Density-matrix bounds for quartet FeN as its bond stretches, (13e, 10o)

The bond length is set to r = 1.3, 1.54, 1.8, 2.2, 2.6, 3.1 and 3.9 Å. At each point H is the Coulomb Hamiltonian of 13 electrons in the 10 natural orbitals of a ⁴B₁ CASSCF/cc-pVDZ solution, with 10 inner orbitals (6 a₁, 2 b₁, 2 b₂) kept full. The orbitals are instead those of ⁴A₁ at 2.2, 2.6, 3.1 and 3.9 Å. This finite model is defined by its integrals in double precision, and its lower bounds say nothing about the continuum.

Orbitals at 1.54 Å (C2v labels; main atomic weights):
1 (a₁): N 2sσ
2 (a₂): Fe 3dδ
3 (b₁): π; N 2p 69%, Fe 3d 29%
4 (a₁): σ; N 2p 50%, Fe 3d 45%
5 (b₂): π; Fe 3d 52%, N 2p 47%
6 (b₁): π*; Fe 3d 70%, N 2p 27%
7 (a₁): on Fe; Fe 4s 70%, Fe 3d 19%
8 (a₁): Fe 3d
9 (b₂): π*; N 2p 51%, Fe 3d 47%
10 (a₁): σ*; N 2p 45%, Fe 3d 39%

E(r) is H's lowest quartet eigenvalue, in millihartree (mEh) from −1316.566 hartree. The correlation energy will mean its depth below Φ, the high-spin determinant of these orbitals with most weight in that state. How do the lower bounds hold up along this path, and what do they prove about its shape?

Energy bounds are rounded outwards (lower ones down, upper ones up). The gaps and percentages that follow come from the printed numbers.

⟨H⟩ is linear in the one- and two-electron density matrices (the moments), so its minimum under conditions that every state obeys is a lower bound, here certified in interval arithmetic. The minimizing moments are called the optimum. With annihilators a, occupations n = a†a and their total N, ⟨B†B⟩ ≥ 0 for any linear combination B of monomials aa (D), a†a† (Q) or a†a (G). For aaa (T1) or a†aa (T2), the three-electron terms cancel in ⟨B†B + BB†⟩ ≥ 0. T2′ is ⟨B†B + CC†⟩ ≥ 0, where C is of type a†aa and B adds single annihilators to it. The moments are averaged over the quartet (Ψ's below, too), and obey the sum rules ⟨S²⟩ = 15/4 and ⟨X(N − 13)⟩ = 0 for X = 1 or a†a.

Full CI gives the trial state Ψ, which is numerically exact, so the gaps below are the lower bounds' own slack.
r | state | natural occupations | weight of Φ | correlation energy | E ≤
1.3 Å | ⁴B₁ | 2.00 1.99 1.97 1.92 1.89 1.03 1.00 1.00 0.12 0.08 | 0.88 | 193 | −164.77
1.54 Å | ⁴B₁ | 2.00 1.99 1.94 1.82 1.76 1.05 1.01 1.00 0.25 0.18 | 0.75 | 266 | −266.65
1.8 Å | ⁴B₁ | 2.00 1.99 1.96 1.60 1.46 1.03 1.01 1.00 0.55 0.40 | 0.45 | 336 | −268.1
2.2 Å | ⁴A₁ | 2.00 2.00 2.00 1.15 1.15 1.00 1.00 1.00 0.85 0.85 | 0.17 | 525 | −261.15
2.6 Å | ⁴A₁ | 2.00 2.00 2.00 1.07 1.07 1.00 1.00 1.00 0.93 0.93 | 0.13 | 630 | −226.27
3.1 Å | ⁴A₁ | 2.00 2.00 2.00 1.04 1.01 1.01 1.00 0.99 0.99 0.96 | 0.06 | 736 | −262.75
3.9 Å | ⁴A₁ | 2.00 2.00 2.00 1.01 1.00 1.00 1.00 1.00 1.00 0.99 | 0.05 | 808 | −267.42
At 1.8 Å, 2.2 Å, 2.6 Å, 3.1 Å and 3.9 Å, Φ is a poor reference. It may lie well above the Hartree–Fock determinant, which would make the relative gaps there look smaller.

Lower bounds, with each gap as a share of the correlation energy:
r | DQ | DQG | DQG+T1 | DQG+T1+T2′
1.3 Å | −2099 (1002%) | −208.1 (22%) | −198.5 (17%) | −170.50 (3.0%)
1.54 Å | −2658 (899%) | −336.2 (26%) | −323.3 (21%) | −279.82 (5.0%)
1.8 Å | −2979 (807%) | −345.9 (23%) | −336.4 (20%) | −296.3 (8.4%)
2.2 Å | −3326 (584%) | −300.2 (7.4%) | −296.9 (6.8%) | −273.67 (2.4%)
2.6 Å | −3566 (530%) | −264.6 (6.1%) | −261.8 (5.6%) | −241.21 (2.4%)
3.1 Å | −4228 (539%) | −294.0 (4.2%) | −293.3 (4.2%) | −278.17 (2.1%)
3.9 Å | −4704 (549%) | −297.4 (3.7%) | −297.4 (3.7%) | −282.40 (1.9%)
mean seconds | 0.2 | 0.3 | 0.8 | 7.9

Next is the DQG optimum, uncertified. An eigenvalue is the least value of a condition's mean square over B with coefficients of norm 1 (– if above −10⁻⁵). At every point another quartet is so close that the optimum may resemble a mixture of states.
r | DQG gap | largest difference from Ψ's occupations | T1 eigenvalue | T2 eigenvalue | gap closed by T1
1.3 Å | 43.33 | 0.33 | −0.030 | −0.045 | 22%
1.54 Å | 69.55 | 0.52 | −0.064 | −0.082 | 19%
1.8 Å | 77.8 | 0.64 | −0.085 | −0.13 | 12%
2.2 Å | 39.05 | 0.69 | −0.13 | −0.19 | 8.5%
2.6 Å | 38.33 | 0.71 | −0.11 | −0.17 | 7.3%
3.1 Å | 31.25 | 0.77 | −0.14 | −0.22 | 2.2%
3.9 Å | 29.98 | 0.77 | −0.20 | −0.30 | 0%

At 1.54 Å, Ψ has the leading weights |2222211100⟩ 0.748, |2222011120⟩ 0.047, |2222111110⟩ 0.036 (digits are occupations of that point's natural orbitals, in order). The DQG optimum violates T1, for example on orbitals 5 [π] and 9 [π*]. For B = a₉↓a₉↑a₅↑ (braces are anticommutators), {B†, B} = n₅↑n₉↑n₉↓ + (1−n₅↑)(1−n₉↑)(1−n₉↓) = 1 − n₅↑ − n₉↑ − n₉↓ + n₅↑n₉↑ + n₅↑n₉↓ + n₉↑n₉↓ has the mean 0.004 in Ψ, but −0.053 in that optimum. Alone, this inequality gives E ≥ −335.4, closing 1.2% of the gap.

That optimum also violates T2, for example on orbitals 7 [on Fe] and 10 [σ*]. For B = a†₁₀↓a₁₀↑a₇↑, {B†, B} = n₇↑n₁₀↑(1−n₁₀↓) + (1−n₇↑)(1−n₁₀↑)n₁₀↓ = n₁₀↓ + n₇↑n₁₀↑ − n₇↑n₁₀↓ − n₁₀↑n₁₀↓ has the mean 0.047 in Ψ, but −0.022 in that optimum. Alone, this inequality gives E ≥ −336.0, closing 0.3% of the gap.

At 1.8 Å, where the DQG gap is largest in mEh, Ψ has the leading weights |2222211100⟩ 0.455, |2222111110⟩ 0.130, |2222011120⟩ 0.091. The DQG optimum violates T1, for example on orbitals 5 [π] and 9 [π*]. For B = a₉↓a₉↑a₅↑, {B†, B} = n₅↑n₉↑n₉↓ + (1−n₅↑)(1−n₉↑)(1−n₉↓) = 1 − n₅↑ − n₉↑ − n₉↓ + n₅↑n₉↑ + n₅↑n₉↓ + n₉↑n₉↓ has the mean 0.003 in Ψ, but −0.063 in that optimum. Alone, this inequality gives E ≥ −345.4, closing 0.6% of the gap.

That optimum also violates T2, for example on orbitals 6 [Fe 3dπ], 7 [σ on Fe] and 10 [σ*]. Take B₁ = a†₆↓a₁₀↑a₇↓ and B₂ = a†₆↑a₁₀↑a₇↑.
rounded mean of | Ψ | DQG
{B₁†, B₁} = (1−n₆↓)n₇↓n₁₀↑ + n₆↓(1−n₇↓)(1−n₁₀↑) = n₆↓ − n₆↓n₇↓ − n₆↓n₁₀↑ + n₇↓n₁₀↑ | 0.178 | 0.082
{B₂†, B₂} = (1−n₆↑)n₇↑n₁₀↑ + n₆↑(1−n₇↑)(1−n₁₀↑) | 0.165 | 0.057
{B₁†, B₂} = −[n₁₀↑ + (1−n₁₀↑)]a†₆↑a†₇↓a₇↑a₆↓ = −a†₆↑a†₇↓a₇↑a₆↓ | −0.157 | −0.087
In the last column the cross term's size exceeds the Cauchy–Schwarz limit √(0.082×0.057) = 0.068. For B = B₁ + B₂, ⟨B†B + BB†⟩ = 0.082 + 0.057 − 2×0.087 = −0.035, against 0.029 in Ψ. Alone, this 2×2 block gains next to nothing.

At 3.9 Å, Ψ has the leading weights |2221111111⟩ 0.125, |2222121100⟩ 0.053, |2222211010⟩ 0.053. The DQG optimum violates T1, for example on orbitals 1 [Fe 3dδ], 4 [σ] and 10 [σ*]. Take B₁ = a₁₀↑a₄↓a₁↑ and B₂ = a₁₀↑a₄↑a₁↓.
rounded mean of | Ψ | DQG
{B₁†, B₁} = n₁↑n₄↓n₁₀↑ + (1−n₁↑)(1−n₄↓)(1−n₁₀↑) = 1 − n₁↑ − n₄↓ − n₁₀↑ + n₁↑n₄↓ + n₁↑n₁₀↑ + n₄↓n₁₀↑ | 0.083 | 0.093
{B₂†, B₂} = n₁↓n₄↑n₁₀↑ + (1−n₁↓)(1−n₄↑)(1−n₁₀↑) | 0.167 | 0.017
{B₁†, B₂} = [n₁₀↑ + (1−n₁₀↑)]a†₁↑a†₄↓a₄↑a₁↓ = a†₁↑a†₄↓a₄↑a₁↓ | 0.000 | 0.121
In the last column the cross term's size exceeds the Cauchy–Schwarz limit √(0.093×0.017) = 0.040. For B = B₁ − B₂, ⟨B†B + BB†⟩ = 0.093 + 0.017 − 2×0.121 = −0.132, against 0.250 in Ψ. Alone, this 2×2 block gains next to nothing.

One point's lower bound and another's upper bound enclose E(3.9 Å) − E(1.8 Å), which the trial energies put at 0.68.
conditions | at least | at most | width over that
DQG | −297.4 − (−268.1) = −29.3 | −267.42 − (−345.9) = 78.48 | 15850%
DQG+T1 | −297.4 − (−268.1) = −29.3 | −267.42 − (−336.4) = 68.98 | 14453%
DQG+T1+T2′ | −282.40 − (−268.1) = −14.3 | −267.42 − (−296.3) = 28.88 | 6350%
Even the last rung cannot show that 1.8 Å is lower than 1.54 Å, 2.2 Å, 3.1 Å or 3.9 Å.